LiHe₃⁸⁺ as a chain of two pairs: a lower bound from the local energy of a combination of Slater functions

An electron moves around these fixed nuclei, with positions (x, y, z) in bohr:
  1: charge 3 at (0, 0, −1.32)
  2: charge 2 at (0, 0, −0.12)
  3: charge 2 at (0, 0, 1.68)
  4: charge 2 at (0, 0, 2.88)
E is the ground-state energy. In atomic units, without the constant repulsion between the nuclei, H = −∇²/2 + V, where V is the sum over the nuclei of −(charge)/(distance from the nucleus). Write Δ for ∇².
A variational calculation with many Gaussians gives E ≈ −7.47 (computed). The task is to prove a lower bound without a basis set.

Terms that are alike share a coefficient, and are written as sums:
  Σ is over all the nuclei
  Σ_B is over nucleus 2
  Σ_C is over nucleus 3
  Σ_K is over the pair (1, 2), 1.2 apart
  Σ_L is over the pair (3, 4), 1.2 apart
  Σ_M is over the pair (2, 3), 1.8 apart
Inside a sum, a is the electron's distance from the first nucleus and b from the second. So |∇a| = 1 and Δa = 2/a, and c = ∇a·∇b is the cosine of the angle between the directions to the two nuclei. Also r² = x² + y² + z².

For a positive function P, which may have cusps but no kink across a surface, the local energy of φ = P is
  W = Hφ/φ = V − ΔP/(2P).
For any state ψ, integration by parts gives ⟨ψ|H − W|ψ⟩ = ∫|∇ψ − ψ∇φ/φ|²/2 ≥ 0, so E ≥ inf W (Barta's inequality). If P is a linear combination of fixed functions, W ≥ a given bound is one linear constraint on the coefficients for each point, so the best bound comes from linear programs, and needs no integrals. Only a few constraints are active. Adding a multiple of f to P changes W at the rate ((V − W)f − Δf/2)/P. The sum of these rates, weighted by the active constraints' Lagrange multipliers, is the rate at which the best bound starts to change, so it gives the coefficient's sign. The exception is an f that outgrows P far away, as a negative coefficient would then make P negative. Limits are for ε → 0⁺. Where W diverges, the constraint is that its leading coefficient is not negative, and the rates are those of that coefficient. The rates use the printed coefficients. Multipliers and optimized values are only computed. The multipliers add up to 1, apart from those where W diverges, and negligible ones are left out. “Proved” means that P > 0 and W ≥ the bound were verified for all configurations by interval arithmetic on boxes, with 1/r as a coordinate far away, and with each pole bounded through its coefficient. Proved bounds are rounded down, and the gaps and their percentages come from the bounds and E as printed.

Far away, W tends to −k²/2 if P falls off as exp(−kr), so the bound can only approach E if k ≤ √(−2E) ≈ 3.87. Start with equal orbitals on all the nuclei, P = Σ(exp(−3.3a)). At a nucleus, W has a pole with coefficient 3.3/P minus the charge. For one nucleus of each kind:
  nucleus 1: P ≈ 1.019, coefficient 0.238
  nucleus 2: P ≈ 1.022, coefficient 1.229
  nucleus 3: P ≈ 1.022, coefficient 1.229
  nucleus 4: P ≈ 1.019, coefficient 1.238
No pole is negative, and E ≥ −9.8 is proved, which leaves a gap of 2.3 to the computed E. W is lowest at (0, 0, −0.77), 0.55 from nucleus 1, which is constraint (1).

Each new term comes from a scan of simple ones, with exponents and constants sized from the variational calculation. Every candidate in turn is added, with all the coefficients roughly optimized, and is set aside if that fails or makes them very large. One of the rest is picked by how close its bound comes to the computed E, with a penalty for a long formula. The other candidates shown are sampled afterwards, favouring those that gain, but leaving out any that beat it or nearly tie. Pairs of the candidates shown are tried too, though some may be skipped. A pair is kept only if it looks clearly better than those tried that include the term picked and have no tiny coefficient. The search also tries dropping a term that it added earlier. These tries are reported only when they are adopted.

Round 1. About 120 candidates are tried for a term βf, including these:
  f = Σ_B(a² exp(−3.3a)), Δf = Σ_B((6 − 19.8a + 10.89a²) exp(−3.3a)). It outgrows P far away, so β ≥ 0.
  f = Σ_L(exp(−3.3b)/(1 + a)), Δf = Σ_L((−6.6/(b(1 + a)) + 10.89/(1 + a) − 2/(a(1 + a)²) + 6.6c/(1 + a)² + 2/(1 + a)³) exp(−3.3b)).
  f = Σ_K(exp(−2.64a − 0.66b)), Δf = Σ_K((−5.28/a − 1.32/b + 0.4356(17 + 8c)) exp(−2.64a − 0.66b)).
  f = Σ_K((a − b)² exp(−1.65a − 1.65b)), Δf = Σ_K((4(a − b)/a − 3.3(a − b)²/a − 4(a − b)/b − 3.3(a − b)²/b + 4(1 − c) + 5.445(1 + c)(a − b)²) exp(−1.65a − 1.65b)).
With all the coefficients optimized again:
  f | rate at (1) | best β | bound
  Σ_B(a² exp(−3.3a)) | 0.44 | 1.8 | −9.30
  Σ_L(exp(−3.3b)/(1 + a)) | −0.000034 | no gain (meaning under about 1% of what is left to gain)
  Σ_K(exp(−2.64a − 0.66b)) | 2.0 | 0.82 | −8.67
  Σ_K((a − b)² exp(−1.65a − 1.65b)) | −1.9 | −0.81 | −8.71
Keep Σ_K(exp(−2.64a − 0.66b)), so that P = Σ(exp(−3.3a)) + β Σ_K(exp(−2.64a − 0.66b)).
With β = 0.8, E ≥ −8.69 is proved, which leaves a gap of 1.2.
At the optimum, the active constraints are:
  (1) (0, 0, 0.77), 0.89 from nucleus 2: multiplier 0.96
  (2) (0, 0, −0.69), 0.57 from nucleus 2: multiplier 0.04

Round 2. About 120 candidates are tried for a term γf, including these:
  f = r² exp(−3.3√(0.2 + r²)), Δf = (6 + 10.89r⁴/(0.2 + r²) + 3.3r⁴/((0.2 + r²)√(0.2 + r²)) − 23.1r²/√(0.2 + r²)) exp(−3.3√(0.2 + r²)). It outgrows P far away, so γ ≥ 0.
  f = Σ_K(exp(−3.3a − 1.65b)), Δf = Σ_K((−6.6/a − 3.3/b + 2.7225(5 + 4c)) exp(−3.3a − 1.65b)).
  f = Σ_L((b − a) exp(−3.3b)), Δf = Σ_L((−2/a + 2/b − 6.6(b − a)/b + 6.6(c − 1) + 10.89(b − a)) exp(−3.3b)).
  f = Σ_C(exp(−3.3a)/(1 + a)), Δf = Σ_C((−6.6/(a(1 + a)) + 10.89/(1 + a) − 2/(a(1 + a)²) + 6.6/(1 + a)² + 2/(1 + a)³) exp(−3.3a)).
  f = Σ_C(a exp(−3.3a)), Δf = Σ_C((2/a − 13.2 + 10.89a) exp(−3.3a)). It outgrows P far away, so γ ≥ 0.
With all the coefficients optimized again:
  f | rates at (1), (2) | weighted sum | best γ | bound
  r² exp(−3.3√(0.2 + r²)) | 1.3, 0.12 | 1.3 | 0.35 | −8.29
  Σ_K(exp(−3.3a − 1.65b)) | −0.015, 0.74 | 0.015 | no gain
  Σ_L((b − a) exp(−3.3b)) | −0.016, −0.00013 | −0.015 | no gain
  Σ_C(exp(−3.3a)/(1 + a)) | −0.34, −0.0019 | −0.33 | −0.55 | −8.47
  Σ_C(a exp(−3.3a)) | 1.0, −0.0095 | 0.96 | 0.73 | −8.27
Keep Σ_C(a exp(−3.3a)), so that P = Σ(exp(−3.3a)) + β Σ_K(exp(−2.64a − 0.66b)) + γ Σ_C(a exp(−3.3a)).
With γ = 0.7 and β = 1.47, E ≥ −8.29 is proved, which leaves a gap of 0.82.
At the optimum, the active constraints are:
  (1) (0.11, 0, −0.63), 0.52 from nucleus 2: multiplier 0.96
  (2) (0, 0, 0.65), 0.77 from nucleus 2: multiplier 0.04
  (3) (ε, 0, −1.32), on nucleus 1: the coefficient of 1/ε in W, multiplier 4.3

Round 3. So far k = 3.3. Try other values in P = Σ(exp(−ka)) + β Σ_K(exp(−0.8ka − 0.2kb)) + γ Σ_C(a exp(−ka)), optimizing the coefficients for each:
  k = 2.7: −12.43
  k = 3: −9.92
  k = 3.3: −8.27
  k = 3.6: −8.69
  k = 3.8: −9.15
So k stays at 3.3.

Round 4. About 120 candidates are tried for a term δf, including these:
  f = Σ_K((a + b) exp(−1.65a − 1.65b)), Δf = Σ_K((2/a − 3.3(a + b)/a + 2/b − 3.3(a + b)/b − 6.6(1 + c) + 5.445(1 + c)(a + b)) exp(−1.65a − 1.65b)).
  f = Σ_B(a exp(−10a)), Δf = Σ_B((2/a − 40 + 100a) exp(−10a)).
  f = Σ_B(exp(−3.3a)/(1 + a)), Δf = Σ_B((−6.6/(a(1 + a)) + 10.89/(1 + a) − 2/(a(1 + a)²) + 6.6/(1 + a)² + 2/(1 + a)³) exp(−3.3a)).
  f = Σ_K((a² − b²) exp(−10a)), Δf = Σ_K((−60a + 20b²/a + 100a² − 100b² + 40bc) exp(−10a)).
  f = Σ_C(exp(−3.3a)), Δf = Σ_C((10.89 − 6.6/a) exp(−3.3a)).
  f = Σ_K((a + b)² exp(−1.65a − 1.65b)), Δf = Σ_K((4(a + b)/a − 3.3(a + b)²/a + 4(a + b)/b − 3.3(a + b)²/b + 4(1 + c) − 13.2(1 + c)(a + b) + 5.445(1 + c)(a + b)²) exp(−1.65a − 1.65b)). It outgrows P far away, so δ ≥ 0.
  f = Σ_M(b² exp(−3.3a)), Δf = Σ_M((6 − 6.6b²/a + 10.89b² − 13.2bc) exp(−3.3a)). It outgrows P far away, so δ ≥ 0.
With all the coefficients optimized again:
  f | rates at (1), (2), (3) | weighted sum | best δ | bound
  Σ_K((a + b) exp(−1.65a − 1.65b)) | 0.55, 0.13, −0.21 | −0.37 | no gain
  Σ_B(a exp(−10a)) | −0.11, −0.059, −0.000013 | −0.11 | −3.3 | −8.03
  Σ_B(exp(−3.3a)/(1 + a)) | −0.46, −0.40, −0.015 | −0.52 | −0.50 | −7.99
  Σ_K((a² − b²) exp(−10a)) | 0.033, −0.0000023, −6.0 | −26 | −0.0053 | −8.17
  Σ_C(exp(−3.3a)) | −0.0058, −0.21, −0.000089 | −0.014 | no gain
  Σ_K((a + b)² exp(−1.65a − 1.65b)) | −0.52, 1.0, −0.36 | −2.0 | no gain
  Σ_M(b² exp(−3.3a)) | 4.0, −5.3, −0.31 | 2.3 | 0.017 | −8.25
Keep Σ_B(exp(−3.3a)/(1 + a)), so that P = Σ(exp(−3.3a)) + β Σ_K(exp(−2.64a − 0.66b)) + γ Σ_C(a exp(−3.3a)) + δ Σ_B(exp(−3.3a)/(1 + a)).
With δ = −0.5, γ = 0.9 and β = 1.55, E ≥ −8 is proved, which leaves a gap of 0.53.
At the optimum, the active constraints are:
  (1) (0.27, 0, −0.6), 0.55 from nucleus 2: multiplier 0.94
  (2) (0, 0, 0.64), 0.76 from nucleus 2: multiplier 0.06
  (3) (ε, 0, −1.32), on nucleus 1: the coefficient of 1/ε in W, multiplier 2.7
  (4) (ε, 0, −0.12), on nucleus 2: the coefficient of 1/ε in W, multiplier 0.16

Round 5. About 120 candidates are tried for a term ηf, including these:
  f = Σ_M(exp(−3.3a)/(1 + b)), Δf = Σ_M((−6.6/(a(1 + b)) + 10.89/(1 + b) − 2/(b(1 + b)²) + 6.6c/(1 + b)² + 2/(1 + b)³) exp(−3.3a)).
  f = Σ_K((a − b)² exp(−1.65a − 1.65b)).
  f = z² exp(−6√(0.5 + r²)), Δf = (2 + 36r²z²/(0.5 + r²) + 6r²z²/((0.5 + r²)√(0.5 + r²)) − 42z²/√(0.5 + r²)) exp(−6√(0.5 + r²)).
  f = Σ_M((a² − b²) exp(−10a)), Δf = Σ_M((−60a + 20b²/a + 100a² − 100b² + 40bc) exp(−10a)).
  f = Σ_M(exp(−3a − 3b)), Δf = Σ_M((−6/a − 6/b + 18 + 18c) exp(−3a − 3b)).
With all the coefficients optimized again:
  f | rates at (1), (2), (3), (4) | weighted sum | best η | bound
  Σ_M(exp(−3.3a)/(1 + b)) | −0.20, 0.55, −0.0083, 0.77 | −0.054 | no gain
  Σ_K((a − b)² exp(−1.65a − 1.65b)) | −0.99, −0.0093, 0.036, 0.44 | −0.76 | −0.50 | −7.87
  z² exp(−6√(0.5 + r²)) | 0.027, 0.12, −0.00038, −0.00066 | 0.031 | 10 | −7.82
  Σ_M((a² − b²) exp(−10a)) | 1.6, 0.21, 0.000081, −44 | −5.5 | −0.017 | −7.92
  Σ_M(exp(−3a − 3b)) | −0.0068, 0.28, −0.0000059, 0.0075 | 0.012 | no gain
Keep z² exp(−6√(0.5 + r²)), so that P = Σ(exp(−3.3a)) + β Σ_K(exp(−2.64a − 0.66b)) + γ Σ_C(a exp(−3.3a)) + δ Σ_B(exp(−3.3a)/(1 + a)) + ηz² exp(−6√(0.5 + r²)).
With η = 10, δ = −0.5, γ = 0.8 and β = 1.47, E ≥ −7.84 is proved, which leaves a gap of 0.37.
At the optimum, the active constraints are:
  (1) (0.56, 0, −0.67), 0.78 from nucleus 2: multiplier 0.59
  (2) (0.87, 0, 0.01), 0.88 from nucleus 2: multiplier 0.32
  (3) (0, 0, −1.39), 0.070 from nucleus 1: multiplier 0.06
  (4) (0, 0, 2.32), 0.56 from nucleus 4: multiplier 0.03
  (5) (ε, 0, −0.12), on nucleus 2: the coefficient of 1/ε in W, multiplier 0.12

Round 6. About 120 candidates are tried for a term ζf, including these:
  f = Σ_M(exp(−2.64a − 0.66b)), Δf = Σ_M((−5.28/a − 1.32/b + 0.4356(17 + 8c)) exp(−2.64a − 0.66b)).
  f = Σ_L(ab exp(−1.65a − 1.65b)), Δf = Σ_L((2a/b + 2b/a − 3.3a(2 + c) − 3.3b(2 + c) + 2c + 5.445ab(1 + c)) exp(−1.65a − 1.65b)). It outgrows P far away, so ζ ≥ 0.
  f = Σ_K((a − b)² exp(−1.65a − 1.65b)).
  f = Σ_K((a + b) exp(−1.65a − 1.65b)).
With all the coefficients optimized again:
  f | rates at (1), (2), (3), (4), (5) | weighted sum | best ζ | bound
  Σ_M(exp(−2.64a − 0.66b)) | −0.14, 0.45, −0.14, −0.012, 0.32 | 0.091 | 0.43 | −7.81
  Σ_L(ab exp(−1.65a − 1.65b)) | −0.0040, 0.0063, −0.0022, 0.31, −0.0067 | 0.0080 | 2.2 | −7.81
  Σ_K((a − b)² exp(−1.65a − 1.65b)) | −0.67, 0.056, 0.50, −0.00086, 0.44 | −0.29 | −0.52 | −7.69
  Σ_K((a + b) exp(−1.65a − 1.65b)) | 1.2, 1.2, −2.7, −0.0030, −0.34 | 0.89 | 0.091 | −7.78
Keep Σ_K((a − b)² exp(−1.65a − 1.65b)), so that P = Σ(exp(−3.3a)) + β Σ_K(exp(−2.64a − 0.66b)) + γ Σ_C(a exp(−3.3a)) + δ Σ_B(exp(−3.3a)/(1 + a)) + ηz² exp(−6√(0.5 + r²)) + ζ Σ_K((a − b)² exp(−1.65a − 1.65b)).
With ζ = −0.52, η = 2, δ = −0.46, γ = 1.2 and β = 0.88, E ≥ −7.7 is proved, which leaves a gap of 0.23.

In all, P = Σ(exp(−3.3a)) + 0.88 Σ_K(exp(−2.64a − 0.66b)) + 1.2 Σ_C(a exp(−3.3a)) − 0.46 Σ_B(exp(−3.3a)/(1 + a)) + 2z² exp(−6√(0.5 + r²)) − 0.52 Σ_K((a − b)² exp(−1.65a − 1.65b))
gives E ≥ −7.7. The gap is 3.1% of the binding energy, −E.